A two-dimensional exciton moving across a magnetic field

An electron and a hole with mass ratio m_h/m_e = 7 have pseudomomentum K = 1 across a field B = 2, which puts their guiding centres K/B = 0.5 apart. In units with reduced mass and Coulomb coupling 1, their relative motion has H = ½(p + A)² + (7/32)(x − 0.5)² + (7/32)y² − 1/r, with A = (−0.75y, 0.75x). Enclose E, the lowest level, in the 2D continuum.

Bounds, including intermediate ones, are rounded outwards (lower ones down, upper ones up). Gaps and percentages come from the printed numbers.

Expanded, H = H₀ − 1/r with H₀ = ½p² + ½r² − (7/32)x + 0.75L_z + 7/128. Its normal modes have Ω⁴ − 3.125Ω² + 49/256 = 0, or Ω = 0.25 and 1.75. So its spectrum starts at E₀ = 1.

By the diamagnetic inequality, 0.485(p + A)² − 1/r ≥ −2/0.97. The rest of H is at least 0.116, so E ≥ −1.946. Giving 0.2p² to the attraction puts its level n = 1/2 at −2/0.4. Then H₀ − 0.2p² has Ω⁴ − 2.325Ω² + 0.0014063 = 0, or Ω = 0.02460 and 1.525; and a classical minimum of −21/64, so it's at least 0.446. Together, E ≥ −4.554. From above, the trial function e^(−λr) with n, m = 1/2, 0 has ⟨H⟩ = 0.5λ² − 2λ + 7/128 + 0.75/λ², and λ = 2.2 gives E ≤ −1.770.

To prove E ≥ ε, show that H − ε has no negative eigenvalue. For a share t of the kinetic energy, write H − ε = [t(p² + λ²)/2 − 1/r] + W. The bracket is diagonal in the Sturmians, which are Coulomb functions with the common exponent λ and ⟨1/r⟩ = 1. Its entries are tλn − 1, with n = radial nodes + |m| + ½, so only the first few are negative. If W ≥ 0, then W ≥ WP(PWP)⁻¹PW for any projector P (Aronszajn), and with P on a few Sturmians that leaves a finite matrix. For one function φ, with w = ⟨s, Wφ⟩ on each Sturmian s, the determinant changes sign, so that one negative eigenvalue is lifted, if ⟨φ, Wφ⟩ + Σw²/(tλn − 1) < 0. Sturmians left out of a table have w = 0.

Take t = 0.42, λ = 2.2 and ε = −1.83. Then H₀ − 0.21p² has Ω⁴ − 2.285Ω² + 0.00030625 = 0, or Ω = 0.011577311 and 1.5115773; and a classical minimum of −189/256, so it's at least 0.023296. That is at least ε + tλ²/2 = −0.8136, so W ≥ 0. For the single Sturmian φ with n, m = 1/2, 0, which L_z annihilates,
  Wφ = [0.638/r − 0.5353125 + ½r² − (7/32)x]φ.
The table has each operator's element between s and φ at λ = 1. By scaling, w is their sum with the weights −0.5353125/2.2 ≈ −0.24332, 0.5/2.2³ ≈ 0.046957 and −0.21875/2.2² ≈ −0.045196, plus 0.638 for s = φ.
s (n, m) | overlap | r² | x | w | tλn − 1 | w²/(tλn − 1)
1/2, 0 | 1/2 | 3/4 | 0 | 0.5516 | −0.538 | −0.5655
3/2, 0 | −1/2 | −9/4 | 0 | 0.01601 | 0.386 | 6.6e-4
3/2, 1 | 0 | 0 | 3√2/8 | −0.02397 | 0.386 | 0.0015
3/2, −1 | 0 | 0 | 3√2/8 | −0.02397 | 0.386 | 0.0015
5/2, 0 | 0 | 9/4 | 0 | 0.1057 | 1.31 | 0.008529
5/2, 1 | 0 | 0 | −√6/8 | 0.01384 | 1.31 | 1.5e-4
5/2, −1 | 0 | 0 | −√6/8 | 0.01384 | 1.31 | 1.5e-4
7/2, 0 | 0 | −3/4 | 0 | −0.03522 | 2.234 | 5.6e-4
The last column and ⟨φ, Wφ⟩ = 0.5516 add up to −8.5e-4 < 0. That lifts the bracket's only negative entry, so E ≥ −1.83.

A mixture φ = Σ c·s does better, at t = 0.41, λ = 3 and ε = −1.8. Then H₀ − 0.205p² has Ω⁴ − 2.305Ω² + 0.00075625 = 0, or Ω = 0.0181146 and 1.51811; and a classical minimum of −0.458629, so it's at least 0.30948. That covers ε + tλ²/2 = 0.045. With ⟨X⟩ for ⟨s, Xφ⟩ at λ = 3,
  w = ⟨s, Wφ⟩ = 1.77·n·c − 2.6453125⟨1⟩ + 0.5⟨r²⟩ − 0.21875⟨x⟩, as L_z annihilates φ.
s (n, m) | c | ⟨1⟩ | ⟨r²⟩ | ⟨x⟩ | w | tλn − 1 | w²/(tλn − 1)
1/2, 0 | 6 | 1.16667 | 0.250000 | 0 | 2.3488 | −0.385 | −14.330
3/2, 0 | −1 | −1.5000 | −0.86111 | 0 | 0.88241 | 0.845 | 0.92148
3/2, 1 | 0 | 0 | 0 | 0.53033 | −0.11601 | 0.845 | 0.0159
3/2, −1 | 0 | 0 | 0 | 0.53033 | −0.11601 | 0.845 | 0.0159
5/2, 0 | 0 | 0.33333 | 1.0833 | 0 | −0.34011 | 2.075 | 0.0557
5/2, 1 | 0 | 0 | 0 | −0.44227 | 0.096747 | 2.075 | 0.00451
5/2, −1 | 0 | 0 | 0 | −0.44227 | 0.096747 | 2.075 | 0.00451
7/2, 0 | 0 | 0 | −0.58333 | 0 | −0.29167 | 3.305 | 0.0257
7/2, 1 | 0 | 0 | 0 | 0.096225 | −0.021049 | 3.305 | 1.34e-4
7/2, −1 | 0 | 0 | 0 | 0.096225 | −0.021049 | 3.305 | 1.34e-4
9/2, 0 | 0 | 0 | 0.11111 | 0 | 0.055555 | 4.535 | 6.81e-4
Here Σ cw = 13.21 and the last column sums to −13.29. Their total is negative, so E ≥ −1.8.

Now P takes all Sturmians with n ≤ N. The upper bound is Rayleigh–Ritz's in the same shells, with its own λ, and both are checked in interval arithmetic.
N | functions | λ | t | lower | upper | gap/binding | seconds, given λ
1/2 | 1 | 2.2 | 0.42 | −1.827 | −1.770 | 0.020 | 0.01
3/2 | 4 | 1.8 | 0.43 | −1.797 | −1.7821 | 0.0054 | 0.01
5/2 | 9 | 3 | 0.41 | −1.7857 | −1.78331 | 8.6e-4 | 0.01
9/2 | 25 | 2.5 | 0.42 | −1.784000 | −1.783959 | 1.5e-5 | 0.02
13/2 | 49 | 4 | 0.31 | −1.78397285 | −1.78397199 | 3.1e-7 | 0.02
The binding energy obeys 2.78397199 ≤ E₀ − E ≤ 2.78397285, and relative gaps use its lower end. The earlier lower bounds fall short of the best upper one by 5.8% (diamagnetic inequality), 99.5% (shared kinetic energy), 1.7% (one-function projection) and 0.58% (mixture).

Perturbation theory from −2 adds 31/128 at first order, and −0.03882 (|m| = 0) and −0.003925 (|m| = 1) at second order. Its total, −1.8006, is below the best lower bound by 0.60% of the binding energy.

Keeping only the lowest angular momenta, at N = 9/2 and the same λ, with t searched afresh:
max abs(m) | its weight in ψ at N = 13/2 (uncertified) | lower | upper
0 | 0.99905 | −1.7899 | −1.7815
1 | 9.4e-4 | −1.784005 | −1.783955
2 | 1.5e-6 | −1.784000 | −1.783959
3 | 4.1e-9 | −1.784000 | −1.783959

The best Ritz function's moments (uncertified), with the first trial's in brackets, are ⟨1/r⟩ ≈ 4.26 (4.40), ⟨x²⟩ ≈ 0.149 (0.155), ⟨y²⟩ ≈ 0.148 (0.155), ⟨x⟩ ≈ 0.0225 (0) and ⟨L_z⟩ ≈ −4.58e-4 (0).

Varying m_h/m_e, which leaves E₀ the same:
m_h/m_e | binding at least | at most
1.25 | 2.7245 | 2.7246
2 | 2.7347 | 2.7348
5 | 2.7706 | 2.7707
7 | 2.7839 | 2.7840

The lowest level of H + gx is concave in g, and its slope is the mean ⟨x⟩. So the chords between lower bounds at ±g and E ≤ −1.78397199 enclose that mean.
g | lower at g | lower at −g | mean ≥ | ≤
0.07 | −1.78265260 | −1.78580315 | 0.0188 | 0.0262
0.007 | −1.78381797 | −1.78413282 | 0.02200 | 0.02298
0.0007 | −1.78395713 | −1.78398862 | 0.0212 | 0.0238
The exciton's velocity is dE/dK = 7/32·(0.5 − ⟨x⟩), so 0.10434 ≤ dE/dK ≤ 0.10457, against 7/64 without the field.